A random-field ferromagnet on the two-leg ladder, repeating every 24 sites

The infinite two-leg ladder consists of the integer points (x, y) with y = 0 or 1, with metric R² = x² + y². Spins σ = ±1 have H = −Σ J σσ′ − Σ η σ, with bonds on the pairs at R² = 1. The couplings have period (12,0). A cell's sites are a (0,0), b (1,0), c (2,0), d (3,0), e (4,0), f (5,0), g (6,0), h (7,0), i (8,0), j (9,0), k (10,0), l (11,0), m (0,1), n (1,1), o (2,1), p (3,1), q (4,1), r (5,1), s (6,1), t (7,1), u (8,1), v (9,1), w (10,1), x (11,1). Two letters name a bond, which may cross into the next cell. Unless listed, J = 1 and η = 0.

Sample 1: η = −1 on b, e, u; η = 1 on h, l, m, q; η = 2 on f, g, r, x; η = −3 on a, i; η = 3 on o, t, w.
Sample 2: η = −1 on w; η = −2 on a, m, x; η = 2 on c, q; η = −3 on e, f, l, n, o, r, t; η = 3 on j, p, u.
Sample 3: η = −1 on e, i, s; η = 1 on a, j, m, r; η = −2 on f, o; η = 2 on w; η = −3 on k; η = 3 on t.
Sample 4: η = −1 on c, d, e, j, q; η = 1 on m; η = −2 on a, g, o; η = 2 on p, t, u; η = −3 on x; η = 3 on f, s.

Bound each sample's ground-state energy per cell, E₀, over all configurations of the infinite lattice.

Per cell, E = −S + 2W, where S is the sum of the strengths |J| and |η|, and W is that sum over the broken (positive) terms. A path of bonds between opposite fields, written [a…b], must break a bond or an end's field. If such paths are weighted so that those through each term add to at most its strength, their total weight is at most W. Those tried here repeat no letter and have at most 6 terms.

Sample 1 has S = 66. Its shortest candidates have 3 terms ([al], [am], [ef], [eq], [hi], [tu]), and the best weights give W ≥ 5. Breaking al, am, hi, tu, e in every cell (a single letter is a field) would pay for these, but gives [bco] no break. Allowing up to 4, 5 terms (22, 53 candidates) gives 7, 9.
The certificate puts weight 1 on [al], [am], [eq], [hi], [bno], [iut], [uvw], [abco], [ijkw]. So E₀ ≥ −66 + 2·9 = −48.
Setting σ = +1 on the whole cell breaks a, b, e, i, u, so W = 9 and E₀ = −48. The shortest paths proved 56% of W.

Sample 2 has S = 77. Its shortest candidates have 3 terms ([co], [eq], [op], [qr], [tu]), and the best weights give W ≥ 5. Breaking co, eq, op, qr, tu in every cell would pay for these, but gives [abc] no break. Allowing up to 4, 5 terms (20, 47 candidates) gives 9, 10.
The certificate puts weight 1 on [co], [eq], [op], [qr], [tu], [abc], [edp], [jkl], [uvw], [thiu]. So E₀ ≥ −77 + 2·10 = −57.
Setting σ = +1 only on i, j, p, q, u, v breaks dp, eq, hi, jk, op, qr, tu, vw, c, so W = 10 and E₀ = −57. The shortest paths proved 50% of W.

Sample 3 has S = 55. Its shortest candidates have 3 terms ([fr], [ij], [jk], [kw], [rs], [st]), and the best weights give W ≥ 4. Breaking kw, st, j, r in every cell would pay for these, but gives [alk] no break. Allowing up to 4, 5 terms (12, 33 candidates) gives 7, 9.
The certificate puts weight 1 on [fr], [jk], [kw], [st], [iut], [mno], [abco], [fght], [klxw]. So E₀ ≥ −55 + 2·9 = −37.
Setting σ = −1 on the whole cell breaks a, j, m, r, t, w, so W = 9 and E₀ = −37. The shortest paths proved 44% of W. A ground state can break terms with spare strength only at zero density, and here these are al, am, bn, cd, de, dp, ef, eq, gs, hi, ij, jv, mx, op, pq, qr, rs, uv, vw, e.

Sample 4 has S = 63. Its shortest candidates have 3 terms ([am], [dp], [ef], [fg], [gs], [mx], [op], [pq]), and the best weights give W ≥ 6. Breaking ef, fg, gs, m, p in every cell would pay for these, but gives [frq] no break. Allowing up to 4, 5 terms (21, 47 candidates) gives 8, 9.
The certificate puts weight 1 on [am], [dp], [ef], [fg], [gs], [op], [frq], [jiu], [uvwx]. So E₀ ≥ −63 + 2·9 = −45.
Setting σ = +1 only on f, g, h, i, r, s, t, u breaks ef, ij, qr, uv, g, m, p, so W = 9 and E₀ = −45. The shortest paths proved 67% of W.

All this took 0.4 s.